The second P° level of three bosons on a centre of charge 18, by projecting the repulsion

Three identical spinless bosons of unit mass and charge −1 move around a fixed charge Z = 18. In the continuum and in atomic units, H = Σᵢ(pᵢ²/2 − 18/rᵢ) + Σᵢ<ⱼ 1/rᵢⱼ. The sector P° has L = 1 and odd parity, with multiplets at E₁ ≤ E₂ ≤ …. Enclose E₂.

Bounds and ranges are rounded outwards (lower ends down, upper ends up), with the blocks' levels rounded down. The shares kept and each step's gap come from the printed numbers.

Without repulsion the orbitals lie at −162/n², and P° begins with 1s²2p at −364.5; 1s²3p at −342; 1s²4p at −334.125. So E₂ ≥ −342. As Z → ∞ the second level becomes 1s²3p. The hydrogenic Slater integrals of 1s²3p, in units of Z, are F⁰ = 5/8 for 1s²; F⁰ = 1783/16384, G¹ = 891/65536 for 1s3p.

For a projector P on pair functions, Cauchy–Schwarz gives 1/r₁₂ ≥ P(P r₁₂ P)⁻¹P (Bazley). With a single function this replaces ⟨1/r₁₂⟩ by 1/⟨r₁₂⟩. At Z = 18 the three pairs of 1s²3p P° are:
pair | number | ⟨1/r₁₂⟩ | ⟨r₁₂⟩ | share kept
1s² S | 1 | F⁰ = 11.25 | 0.1215 | 73%
1s3p P° | 2 | F⁰ + G¹/3 = 2.040 | 0.6990 | 70%
Summed over pairs, that keeps 11.1 of a repulsion of 15.3.

Let P cover all pairs from 1s, 2p–3p, so that a boson outside this set feels no repulsion. Lower all omitted orbitals of each l to the first of them, written for instance ≥4p (Fox). This comparison Hamiltonian splits into blocks. The inner block, with all three in the set, has eight states, starting at −348.878 and −330.658. The others have infinitely degenerate levels. Here are the lowest few, one for each symmetry of the core, which is named by its largest component:
1s² S + ≥4p: −315.726 − 162/16 ≥ −325.851
1s2p P° + ≥2s: −198.809 − 162/4 ≥ −239.309
No such block undercuts −330.658, so E₂ ≥ −330.658.

Next we add hydrogenic shells or compact orbitals r^(l+j) exp(−36r), j = 0, 1, …, whose one-boson levels are also replaced by lower bounds. Compact (1,1) means one s and one p in all. At each step E₂ lies above the lesser of the two block columns, and below full CI in the same orbitals, all verified in interval arithmetic. Gaps are relative to 14.959, the best CI energy's rise above −342, and times leave out the integrals and the other moves.
step | added | states | inner block's second level | lowest other block | CI | gap | seconds | other moves tried, and their gaps
1 | 1s, 2p–3p | 8 | −330.658 | S + ≥4p at −325.851 | −326.348 | 29% | 0.05 | –
2 | compact (1,1) | 27 | −328.559 | S + ≥4p at −323.836 | −326.440 | 14% | 0.02 | 4p: 26%
3 | compact (2,2,1) | 84 | −328.000 | S + ≥4p at −323.419 | −326.569 | 9.6% | 0.03 | 4p: 11%
4 | 4p | 130 | −327.824 | S + ≥5p at −319.773 | −326.868 | 6.4% | 0.03 | compact (3,3,2,1): 7.3%; 3d: 9.5%
5 | compact (3,3,2,1) | 325 | −327.584 | S + ≥5p at −319.654 | −326.927 | 4.4% | 0.1 | 5p: 5.7%; 3d: 6.4%
6 | compact (5,4,3,2) | 751 | −327.449 | S + ≥5p at −319.596 | −326.965 | 3.2% | 0.1 | 5p: 3.8%; 3d: 4.4%
7 | compact (7,6,5,4,3) | 2829 | −327.295 | S + ≥5p at −319.532 | −327.013 | 1.9% | 0.3 | 5p: 2.8%; 3d: 3.2%
8 | 5p | 3186 | −327.275 | S + ≥6p at −317.551 | −327.034 | 1.6% | 0.3 | 3d: 1.8%
9 | 6p | 3578 | −327.267 | S + ≥7p at −316.358 | −327.041 | 1.5% | 0.4 | 3d: 1.6%
10 | 3d | 4022 | −327.259 | S + ≥7p at −316.358 | −327.041 | 1.5% | 0.4 | 7p: 1.5%
Thus −327.259 ≤ E₂ ≤ −327.041, from step 10.

These diagnostics are uncertified, and use unrounded values. The last CI state's repulsion of 14.6 comes mainly from the pair symmetries below. The fourth column is the share that the projection misses in each step's own CI state. The last is how far the second inner level, whichever state that then is, falls if this symmetry's repulsion is dropped.
symmetry | pairs | repulsion | missed at steps 1–10 | fall
S | 1.00 | 10.9 | 26%, 6.5%, 3.3%, 3.3%, 2.4%, 1.9%, 1.3%, 1.3%, 1.3%, 1.3% | 10.9
P° | 2.00 | 3.64 | 30%, 19%, 9.6%, 5.5%, 2.8%, 1.8%, 0.95%, 0.86%, 0.83%, 0.59% | 3.79
In all 0.17 is missed, 87% of it in S pairs, against a last gap of 0.218. Traces aside, the CI state (in brackets, the inner block's) has 2.000 (2.000) s and 1.000 (1.000) p bosons, and in unscreened orbitals it includes 94.3% (94.4%) 1s²3p, 3.6% (3.2%) 1s²4p, 1.1% (0.99%) 1s²2p and 0.45% (0.38%) 1s²5p.

The P° continuum starts at the lowest S level of two bosons, which a separate calculation puts in [−312.91, −312.90]. So E₂ is bound by 14.13 to 14.36. Step 10's other eigenvalues put E₁ in [−344.853, −344.640]. With the inner block's next level in place of its second, the lower bound on E₃ first clears −327.041 at step 1, with −325.851, and reaches −321.092 at step 10, which proves E₃ − E₂ ≥ 5.949.

Beyond first order, Δ = E₂ + (19/18)Z² − 0.85172Z lies in [−0.590, −0.371]. Projection and CI at other charges give:
Z = 6 (1s, 2p–6p + 25 compact): E₂ in [−33.333, −33.280], Δ in [−0.444, −0.390]
Z = 10 (1s, 2p–7p + 25 compact): E₂ in [−97.535, −97.422], Δ in [−0.497, −0.383]